The vertical singlet–triplet gap of BeH₂, by partitioning

BeH₂ is linear, in the order H–Be–H along z. It has Be–H = 1.33 Å. Ĥ is the Coulomb Hamiltonian of 4 electrons in all 12 6-31G orbitals outside a frozen core of 2 electrons, where Hartree–Fock (RHF) fills 2σg² 1σu². Its rounded integrals define a finite-basis problem, not the continuum one. Energies are in mEh, with totals counted from E(RHF) = −15.759 Eh. The Fock levels are 2σg −486 (57% on H), 1σu −447 (51% on H), 1πu 89 (100% on Be), 3σg 204, 2σu 290, 4σg 438, 2πu 471, 3σu 586, 5σg 1215 and 4σu 1467. Percentages are uncertified weights of orbitals on sets of like atoms and, below, of vectors in excitations i → a of the RHF determinant (only the largest are listed).

Bound G = E(triplet) − E(singlet) between the lowest states of each spin in these orbitals (labels in D₂h), from growing sets of perturbatively selected configurations. Bounds are rounded outwards. Widths are taken from the printed bounds; other table entries, intermediate steps and diagnostics use unrounded values.

As an exception, the bounds on G come from the printed bounds on the two energies. In the tables, the Ritz bound U is rounded up.

Each set starts from the heaviest configuration in its spin's lowest state, as found by an untimed diagonalization. The kept configurations give a Ritz bound U, with residual r. Replacing Ĥ's block among the others by anything smaller gives a lower bound, as a small Schur complement. Two choices are a flat floor q, and a scaled diagonal U + κ(D − U), with D each configuration's mean energy. The best q and κ are found from that whole block, and proved by Cholesky factorizations. For small r, the scaled bound is usually about U − e₂/κ, where e₂ = Σr²/(D − U) is the second-order correction.

The singlet (332 ¹Ag states) starts from RHF's occupations. Its largest second-order terms are 3.96 (2σg 1σu → 5σg 4σu), 3.56 (2σg 1σu → 4σg 3σu) and 3.17 (2σg² → 1πu²). With a residual norm of 256.05 and q = 362, the flat bound is 181.00 − √(181.00² + 256.05²) ≈ −132.6.
kept | ms | U | ‖r‖ | q | flat bound | e₂ | κ | scaled bound | state that limits κ
1 | 82 | 0 | 256 | 362 | −132.6 | 37.5 | 0.46 | −73.4 | 16% 2σg → 3σg
4 | 54 | −5.2 | 246 | 400 | −122.4 | 33.1 | 0.52 | −65.1 | 25% 2σg² → 1πu²
12 | 59 | −18.2 | 205 | 437 | −105.9 | 21.8 | 0.60 | −54.4 | 14% 2σg² → 1πu 2πu
33 | 53 | −35.0 | 103 | 503 | −56.2 | 4.93 | 0.68 | −42.5 | 19% 1σu² → 1πu²
74 | 72 | −39.50 | 40.8 | 611 | −42.28 | 0.569 | 0.73 | −40.32 | 10% 2σg² 1σu → 3σg² 2σu
149 | 110 | −39.96 | 21.6 | 619 | −40.72 | 0.151 | 0.80 | −40.16 | 20% 1σu² → 1πu²
With 74 kept, the scaled bound is 0.20 under the uncertified −40.121, and the flat one 2.2. Plain U − e₂ is no bound: with 1 kept it gives −37.5, above that −40.121.

The triplet (272 ³B₂g states) starts from 1σu → 1πu, at U = ε(1πu) − ε(1σu) − J = 89.4 + 447.4 − 282.0 ≈ 254.8, with J their Coulomb integral. Its largest second-order terms are 14.7 (2σg 1σu → 1πu 3σg), 13.5 (1σu → 2πu) and 5.21 (2σg 1σu → 1πu 5σg). With a residual norm of 245.09 and q = 513, the flat bound is 383.92 − √(129.08² + 245.09²) ≈ 106.9.
kept | ms | U | ‖r‖ | q | flat bound | e₂ | κ | scaled bound | state that limits κ
1 | 34 | 254.9 | 245 | 513 | 106.9 | 62.0 | 0.44 | 150.0 | 50% 2σg 1σu → 1πu 3σg
5 | 48 | 229.1 | 230 | 659 | 127.3 | 37.9 | 0.53 | 162.6 | 29% 2σg² → 1πu 2σu
12 | 40 | 218.5 | 209 | 755 | 143.1 | 28.3 | 0.59 | 171.2 | 19% 2σg 1σu → 3σg 2πu
29 | 41 | 201.1 | 153 | 789 | 161.9 | 12.6 | 0.66 | 181.7 | 54% 2σg 1σu → 1πu 4σg
62 | 43 | 191.5 | 88.8 | 994 | 180.9 | 3.77 | 0.70 | 185.9 | 34% 2σg² → 2σu 2πu
122 | 67 | 188.03 | 41.0 | 1389 | 186.55 | 0.664 | 0.79 | 187.15 | 14% 2σg² 1σu² → 3σg 2σu 2πu 5σg
With 62 kept, the scaled bound is 1.4 under the uncertified 187.322, and the flat one 6.4. Plain U − e₂ is no bound: with 1 kept it gives 192.9, above that 187.322. Ignoring the signs outside the kept 62, as Gershgorin's discs do, would cut κ from 0.70 to 0.36.

Factorizations show that no other symmetry of either spin in this space falls below its bound. Row by row, with the better lower bound, G lies in [150.0, 328.3], [167.8, 294.2], [189.4, 272.9], [216.7, 243.6], [225.40, 231.82] and [227.11, 228.19]. The last is [6.179, 6.210] eV, with a width of 0.47% of the uncertified |G| = 227.4 mEh. In this space the singlet is lower, as row 1 is the first to show.

Varying Be–H, with new orbitals and about 45% kept:
Be–H | singlet | energy | triplet | energy | G
1.20 Å | ¹Ag, 97% RHF's occupations | [−25.36, −25.15] | ³B₂g, 90% 1σu → 1πu | [215.19, 215.91] | [240.34, 241.27]
1.33 Å | ¹Ag, 97% RHF's occupations | [−40.16, −39.96] | ³B₂g, 89% 1σu → 1πu | [187.15, 188.03] | [227.11, 228.19]
1.60 Å | ¹Ag, 95% RHF's occupations | [−17.33, −17.12] | ³B₂g, 86% 1σu → 1πu | [182.22, 182.94] | [199.34, 200.27]
1.80 Å | ¹Ag, 93% RHF's occupations | [18.48, 18.70] | ³B₁u, 80% 1σu → 3σg | [175.30, 175.94] | [156.60, 157.46]
2.10 Å | ¹Ag, 87% RHF's occupations | [75.19, 75.37] | ³B₁u, 77% 1σu → 3σg | [159.85, 160.14] | [84.48, 84.95]

So G falls at each step from 1.20 Å to 2.10 Å.